Density-matrix conditions for 6-vinylfulvene in the Hubbard model

The molecule is C₈H₈, with the SMILES C=CC=C1C=CC=C1. Its eight carbons, numbered in that order, have one π orbital each, and the eight bonds are 1–2–…–8 and 4–8. The Hamiltonian is H = −t Σ hᵢⱼ + U Σ nᵢ↑nᵢ↓, where hᵢⱼ = Σσ (c†ᵢσ cⱼσ + h.c.) hops along a bond. Here t = 1 and U = 2, so energies are in units of t.

We bound E₀, the lowest energy of this finite lattice model with eight π electrons and any spin, by minimizing ⟨H⟩ under conditions that every two-electron density matrix obeys. The dual solutions are verified in interval arithmetic.

Bounds are rounded outwards (lower ones down, upper ones up, after a tiny safety margin that can shift even round values). Gaps, gains and their percentages come from the printed numbers.

The Hückel levels are −2.165, −1.474, −0.769, −0.618, 0.163, 1.264, 1.618 and 1.982, so eight free electrons close a shell below a gap of 0.781. The best determinant found, which breaks spin symmetry with |n↑ − n↓| up to 0.16, gives E₀ ≤ −5.991 and a Lanczos vector of spin 0 over 4900 determinants gives E₀ ≤ −6.604, a correlation energy of 0.613.

Averaged over spin rotations and the symmetry (5↔8, 6↔7), the one- and two-electron density matrices have 616 distinct entries, which fix ⟨H⟩ and are tied by ⟨Σnᵢ⟩ = 8 and ⟨c†c(Σnᵢ − 8)⟩ = 0. Condition D asks for ⟨A†A⟩ ≥ 0 for every combination A of products cc, which gives blocks of 36 singlet and 28 triplet pairs. Alone, it lets all 28 electron pairs take the ground state of two electrons with the one-body terms divided by 7. That energy is at least −0.5479 for a singlet and −0.5199 for a triplet, so E₀ ≥ 28×(−0.5479) = −15.3412. This puts 6.95 electrons in one orbital.

Q does the same for c†c†, and G for c†c less a constant, with 64 charge and 64 spin operators. T1 and T2 ask for ⟨A†A + AA†⟩ ≥ 0 with A made of ccc or of c†cc, in which three-electron terms cancel; T2 has 512 spin-½ and 224 spin-3/2 operators. Symmetry splits the blocks further.

conditions | largest block | seconds | E₀ ≥ | gap/correlation energy
DQ | 24 | 0.6 | −7.608 | 164%
DG | 40 | 1.3 | −6.758 | 25%
DQG | 40 | 1.4 | −6.727 | 20%
DQG + T1 | 94 | 4.5 | −6.645 | 6.7%
DQG + T2 terms within a bond | 40 | 1.6 | −6.727 | 20%
DQG + T2 terms on any two atoms | 108 | 2.8 | −6.685 | 13%
DQG + T1 + T2 | 288 | 45 | −6.619 | 2.4%

The optima found violate the missing conditions by these lowest eigenvalues, for A with a unit vector of coefficients over distinct products of spin orbitals.

optimum | Q (singlet, triplet) | G (charge, spin) | T1 (spin ½, 3/2) | T2 (spin ½, 3/2)
D | −2.8, −2.8 | −5.3, −21 | −2.9, −2.9 | −21, −21
DQ | imposed | −0.29, −0.28 | −0.087, −0.040 | −0.38, −0.30
DG | −0.051, −0.0072 | imposed | −0.055, −0.016 | −0.067, −0.024
DQG | imposed | imposed | −0.015, −0.012 | −0.022, −0.017
DQG + T1 | imposed | imposed | imposed | −0.0072, −0.0052

A most violated T2 operator at the DQG optimum has 0.3%, 45.2% and 54.5% of its weight on one, two and three atoms. Of the 0.108 that T1 and T2 gain together, T1 alone brings 76% and T2 within bonds 0%. Taking one block out of DQG lowers its unrounded bound by 0.140 for G's spin block, 0.053 for G's charge block, 0.030 for D's singlets, 0.026 for Q's singlets and 0.001 for D's triplets, and by under 0.001 for Q's triplets. Some of the uncertified optimal moments compare with the symmetry-averaged trial state's as follows.

moment | DQ | DQG | all five | trial state
⟨n₁⟩ | 0.941 | 0.933 | 0.936 | 0.936
⟨n₂⟩ | 0.978 | 0.972 | 0.974 | 0.975
⟨n₃⟩ | 0.906 | 0.890 | 0.886 | 0.884
⟨n₄⟩ | 0.993 | 1.002 | 0.998 | 0.997
⟨n₅⟩ | 1.056 | 1.063 | 1.065 | 1.066
⟨n₁↑n₁↓⟩ | 0.067 | 0.105 | 0.114 | 0.116
⟨n₂↑n₂↓⟩ | 0.084 | 0.152 | 0.159 | 0.159
⟨n₃↑n₃↓⟩ | 0.058 | 0.111 | 0.124 | 0.126
⟨n₄↑n₄↓⟩ | 0.097 | 0.168 | 0.184 | 0.187
⟨n₅↑n₅↓⟩ | 0.127 | 0.188 | 0.203 | 0.206
⟨h₁₂⟩ | 1.615 | 1.531 | 1.569 | 1.581
⟨h₂₃⟩ | 0.870 | 0.988 | 0.947 | 0.936
⟨h₃₄⟩ | 1.374 | 1.281 | 1.353 | 1.372
⟨h₄₅⟩ | 0.748 | 0.850 | 0.815 | 0.805
⟨h₅₆⟩ | 1.515 | 1.415 | 1.486 | 1.503
⟨S₁·S₂⟩ | −0.775 | −0.403 | −0.407 | −0.410
⟨S₂·S₃⟩ | −0.243 | −0.170 | −0.138 | −0.131
⟨S₃·S₄⟩ | −0.589 | −0.263 | −0.280 | −0.284
⟨S₄·S₅⟩ | −0.168 | −0.127 | −0.094 | −0.086
natural occupation 3 | 1.920 | 1.864 | 1.889 | 1.904
natural occupation 4 | 1.919 | 1.838 | 1.881 | 1.889
natural occupation 5 | 0.082 | 0.215 | 0.156 | 0.137
natural occupation 6 | 0.079 | 0.080 | 0.074 | 0.072

As U varies, the first three rungs give these lower bounds.

U | best determinant | trial spin | E₀ ≤ | DQ | DG | DQG | last gap/correlation energy
−4 | −19.440 | 0 | −20.617 | −112.001 | −20.967 | −20.922 | 26%
1 | −8.015 | 0 | −8.162 | −8.553 | −8.200 | −8.192 | 20%
2 | −5.991 | 0 | −6.604 | −7.608 | −6.758 | −6.727 | 20%
4 | −3.393 | 0 | −4.473 | −6.385 | −4.894 | −4.831 | 33%
8 | −1.737 | 0 | −2.545 | −5.005 | −3.080 | −3.026 | 60%
16 | −0.873 | 0 | −1.324 | −3.618 | −1.732 | −1.700 | 83%